Local energies for hard-core bosons on a wheel with six spokes

The bonds ⟨ij⟩ are 1–2, 1–6, 1–7, 2–3, 2–7, 3–4, 3–7, 4–5, 4–7, 5–6, 5–7, 6–7. N bosons, at most one to a site, have H = Σ [V nᵢnⱼ − t(bᵢ†bⱼ + bⱼ†bᵢ)]. Enclose the lowest eigenvalue E₀ for
  (a) N = 3; t = 2 on 1–2, 1–6, 2–3, 3–4, 4–5, 5–6 and 1 elsewhere; V = 2 on 1–2, 1–6, 2–3, 3–4, 4–5, 5–6 and −1 elsewhere
  (b) N = 3; t = 1; V = 3

Bounds are rounded outwards (lower ones down, upper ones up). Percentages come from the rounded numbers as printed.

(a) No off-diagonal element is positive, so by Perron–Frobenius some ground state is nonnegative and has every symmetry. Up to the site permutations (1 2 3 4 5 6) and (1 3)(4 6), the amplitudes (with their weights) are ψ₁ on 1110000 (6), ψ₂ on 1101000 (12), ψ₃ on 1100001 (6), ψ₄ on 1010100 (2), ψ₅ on 1010001 (6), ψ₆ on 1001001 (3). The weight w counts the configurations that share an amplitude. H is symmetric for the squared norm Σ wψ², and ⟨H⟩ = Σ wψ(Hψ)/Σ wψ². On the amplitudes, H acts as
  (Hψ)₁ = 4ψ₁ − 4ψ₂ − 2ψ₃ − ψ₅
  (Hψ)₂ = −2ψ₁ − 2ψ₂ − ψ₃ − 2ψ₄ − ψ₅ − ψ₆
  (Hψ)₃ = −2ψ₁ − 2ψ₂ − 4ψ₅
  (Hψ)₄ = −12ψ₂ − 3ψ₅
  (Hψ)₅ = −ψ₁ − 2ψ₂ − 4ψ₃ − ψ₄ − 2ψ₅ − 4ψ₆
  (Hψ)₆ = −4ψ₂ − 8ψ₅ − 2ψ₆
The row sums are −3, −9, −8, −15, −14, −14, so E₀ ≥ −15 (Gershgorin).

For any positive ψ, the lowest level is a weighted average of the entry-by-entry ratios Hψ/ψ, as the overlap of ψ with that nonnegative ground state shows. So the least ratio is a lower bound (Barta), while ⟨H⟩ is an upper bound. ψ = (2, 3, 3, 5, 5, 6) gives Hψ = (−15, −34, −30, −51, −59, −64), with ratios of about −7.5, −11.33, −10, −10.2, −11.8, −10.67. The least gives E₀ ≥ −59/5 = −11.8, and ⟨H⟩ = (−180 − 1224 − 540 − 510 − 1770 − 1152)/(24 + 108 + 54 + 50 + 150 + 108) = −2688/247 ≤ −10.8825.

ψ = (5, 9, 9, 14, 16, 18) gives Hψ = (−50, −99, −92, −156, −177, −200), with ratios of about −10, −11, −10.22, −11.14, −11.06, −11.11. The least gives E₀ ≥ −78/7 ≥ −11.1429, and ⟨H⟩ = (−1500 − 10692 − 4968 − 4368 − 16992 − 10800)/(150 + 972 + 486 + 392 + 1536 + 972) ≤ −10.9405.

ψ = (14, 27, 25, 43, 48, 55) gives Hψ = (−150, −296, −274, −468, −527, −602), with ratios of about −10.71, −10.96, −10.96, −10.88, −10.98, −10.95. The least gives E₀ ≥ −527/48 ≥ −10.9792, and ⟨H⟩ = (−12600 − 95904 − 41100 − 40248 − 151776 − 99330)/(1176 + 8748 + 3750 + 3698 + 13824 + 9075) ≤ −10.9497.

Hence −10.9792 ≤ E₀ ≤ −10.9497, a gap of 0.33% of the trial energy's depth below the best unsymmetrized configuration (at −2). Numerically (uncertified) E₀ ≈ −10.9499, so the lower bound has over 99% of the slack.

(b) Now
  (Hψ)₁ = 6ψ₁ − 2ψ₂ − 2ψ₃ − ψ₅
  (Hψ)₂ = −ψ₁ + ψ₂ − ψ₃ − ψ₄ − ψ₅ − ψ₆
  (Hψ)₃ = −2ψ₁ − 2ψ₂ + 9ψ₃ − 2ψ₅
  (Hψ)₄ = −6ψ₂ − 3ψ₅
  (Hψ)₅ = −ψ₁ − 2ψ₂ − 2ψ₃ − ψ₄ + 6ψ₅ − 2ψ₆
  (Hψ)₆ = −4ψ₂ − 4ψ₅ + 6ψ₆
The row sums are 1, −4, 3, −9, −2, −2, so E₀ ≥ −9.

ψ = (1, 3, 1, 6, 2, 2) gives Hψ = (−4, −9, −3, −24, −7, −8), with ratios −4, −3, −3, −4, −3.5, −4. The least gives E₀ ≥ −4, and ⟨H⟩ = (−24 − 324 − 18 − 288 − 84 − 48)/(6 + 108 + 6 + 72 + 24 + 12) = −131/38 ≤ −3.4473.

ψ = (3, 8, 3, 19, 6, 6) gives Hψ = (−10, −29, −7, −66, −20, −20), with ratios of about −3.33, −3.625, −2.33, −3.47, −3.33, −3.33. The least gives E₀ ≥ −29/8 = −3.625, and ⟨H⟩ = (−180 − 2784 − 126 − 2508 − 720 − 360)/(54 + 768 + 54 + 722 + 216 + 108) = −3339/961 ≤ −3.4745.

ψ = (13, 36, 12, 84, 26, 27) gives Hψ = (−44, −126, −42, −294, −91, −86), with ratios of about −3.38, −3.5, −3.5, −3.5, −3.5, −3.19. The least gives E₀ ≥ −7/2 = −3.5, and ⟨H⟩ = (−3432 − 54432 − 3024 − 49392 − 14196 − 6966)/(1014 + 15552 + 864 + 14112 + 4056 + 2187) ≤ −3.4786.

Hence −3.5 ≤ E₀ ≤ −3.4786, a gap of 0.62% of the trial energy's depth below the best unsymmetrized configuration (at 0). Numerically E₀ ≈ −3.4793, so the lower bound has 97% of the slack.